Completing the square for a quadratic-plus-quartic potential on the line

(a) A particle on the line has H = −d²/dx² + V with V = x⁴ + x²/2 (ħ²/2m = 1). E₀ is its lowest energy among odd states. Bound E₀ from below by factorizing H, and from above by a trial state.
(b) As in (a), with V = x⁴ + 2x².

Bounds are rounded outwards (lower ones down, upper ones up). Gaps, and the percentages by which bounds miss, come from the rounded numbers as printed.

(a) Writing ψ = xf(|x|) makes f a radial function in 3 dimensions, with ∇²f = f″ + 2f′/x and weight x². Below, x stands for |x|.

For real W(x), integrating ‖f′ + Wf‖² by parts gives H = A†A + U, with A = d/dx + W and U = V + div W − W², where div W = W′ + 2W/x (it is enough to treat f that vanish near x = 0). As A†A ≥ 0, E₀ ≥ inf U, and a number lies under U if the difference can be written with no negative term.

With W = ax, U = x⁴ + (1/2 − a²)x² + 3a, and inf U is largest near a = 1.56. For W = 3x/2,
  div W = 9/2 and W² = 9x²/4
  U = x⁴ − 7x²/4 + 9/2
  U − 239/64 = x⁴ − 7x²/4 + 49/64 = (x² − 7/8)² ≥ 0
so E₀ ≥ 239/64 > 3.734.

With W = bx² + ax, U = (1 − b²)x⁴ − 2abx³ + (1/2 − a²)x² + 4bx + 3a, and inf U is largest near a = 1.34 and b = 0.322. For W = x²/3 + 4x/3,
  div W = 4x/3 + 4 and W² = x⁴/9 + 8x³/9 + 16x²/9
  U = 8x⁴/9 − 8x³/9 − 23x²/18 + 4x/3 + 4
  U − 4 = 8x⁴/9 − 8x³/9 − 23x²/18 + 4x/3 = (8/9)x²(x − 5/4)² + (4/3)x(x − 1)² ≥ 0
so E₀ ≥ 4.

Upper bound. The mean energy of any trial state is at least E₀. The state f = e^(−ax²/2) has ⟨xⁿ⁺²⟩/⟨xⁿ⟩ = (n + 3)/(2a), and kinetic energy 3a/2. So ⟨H⟩ = 3a/2 + 15/(4a²) + 3/(4a), which has a minimum near a = 1.81, and a = 7/4 gives E₀ ≤ 21/8 + 60/49 + 3/7 = 1677/392 < 4.279.

A more flexible state does better. Take f = (1 + 2x²/3)φ with φ = e^(−5x²/4), so that f′/φ = −5x³/3 − 7x/6. Averaging over the normalized φ², ⟨xⁿ⁺²⟩/⟨xⁿ⟩ = (n + 3)/5, so ⟨x²⟩ = 3/5, ⟨x⁴⟩ = 3/5, ⟨x⁶⟩ = 21/25 and ⟨x⁸⟩ = 189/125. Then
  norm = ⟨4x⁴/9 + 4x²/3 + 1⟩ = 4/15 + 4/5 + 1 = 31/15
  kinetic = ⟨25x⁶/9 + 35x⁴/9 + 49x²/36⟩ = 7/3 + 7/3 + 49/60 = 329/60
  potential = ⟨4x⁸/9 + 14x⁶/9 + 5x⁴/3 + x²/2⟩ = 84/125 + 98/75 + 1 + 3/10 = 2459/750
and E₀ ≤ (329/60 + 2459/750)/(31/15) = 13143/3100 < 4.240.

So 4.000 ≤ E₀ ≤ 4.240, a gap of 5.7% of the height above the bottom of the well. Numerically (uncertified) E₀ ≈ 4.2368. On the same scale the lower bounds 3.734 and 4.000 miss it by 12% and 5.6%, and the upper bounds 4.279 and 4.240 by 1.0% and 0.076%. In the numerical state, and for the last W, ⟨A†A⟩ makes up 4% of E₀ − 4 and ⟨U − 4⟩ the other 96%.

(b) With W = ax, U = x⁴ + (2 − a²)x² + 3a, and inf U is largest near a = 1.89. For W = 2x,
  div W = 6 and W² = 4x²
  U = x⁴ − 2x² + 6
  U − 5 = x⁴ − 2x² + 1 = (x² − 1)² ≥ 0
so E₀ ≥ 5.

With W = bx² + ax, U = (1 − b²)x⁴ − 2abx³ + (2 − a²)x² + 4bx + 3a, and inf U is largest near a = 1.75 and b = 0.250. For W = x²/4 + 7x/4,
  div W = x + 21/4 and W² = x⁴/16 + 7x³/8 + 49x²/16
  U = 15x⁴/16 − 7x³/8 − 17x²/16 + x + 21/4
  U − 21/4 = 15x⁴/16 − 7x³/8 − 17x²/16 + x = x(x − 1)²(15x/16 + 1) ≥ 0
so E₀ ≥ 21/4 = 5.25.

Upper bound. The state f = e^(−ax²/2) has ⟨xⁿ⁺²⟩/⟨xⁿ⟩ = (n + 3)/(2a), and kinetic energy 3a/2. So ⟨H⟩ = 3a/2 + 15/(4a²) + 3/a, which has a minimum near a = 2.09, and a = 2 gives E₀ ≤ 3 + 15/16 + 3/2 = 87/16 = 5.4375.

A more flexible state does better. Take f = (1 + 11x²/20)φ with φ = e^(−11x²/8), so that f′/φ = −121x³/80 − 33x/20. Averaging over the normalized φ², ⟨xⁿ⁺²⟩/⟨xⁿ⟩ = 2(n + 3)/11, so ⟨x²⟩ = 6/11, ⟨x⁴⟩ = 60/121, ⟨x⁶⟩ = 840/1331 and ⟨x⁸⟩ = 15120/14641. Then
  norm = ⟨121x⁴/400 + 11x²/10 + 1⟩ = 3/20 + 3/5 + 1 = 7/4
  kinetic = ⟨14641x⁶/6400 + 3993x⁴/800 + 1089x²/400⟩ = 231/160 + 99/40 + 297/200 = 4323/800
  potential = ⟨121x⁸/400 + 341x⁶/200 + 16x⁴/5 + 2x²⟩ = 189/605 + 651/605 + 192/121 + 12/11 = 492/121
and E₀ ≤ (4323/800 + 492/121)/(7/4) < 5.4114.

So 5.2500 ≤ E₀ ≤ 5.4114, a gap of 3.0% of the height above the bottom of the well. Numerically (uncertified) E₀ ≈ 5.40983. On the same scale the lower bounds 5.0000 and 5.2500 miss it by 7.6% and 3.0%, and the upper bounds 5.4375 and 5.4114 by 0.51% and 0.029%. In the numerical state, and for the last W, ⟨A†A⟩ makes up 4% of E₀ − 21/4 and ⟨U − 21/4⟩ the other 96%.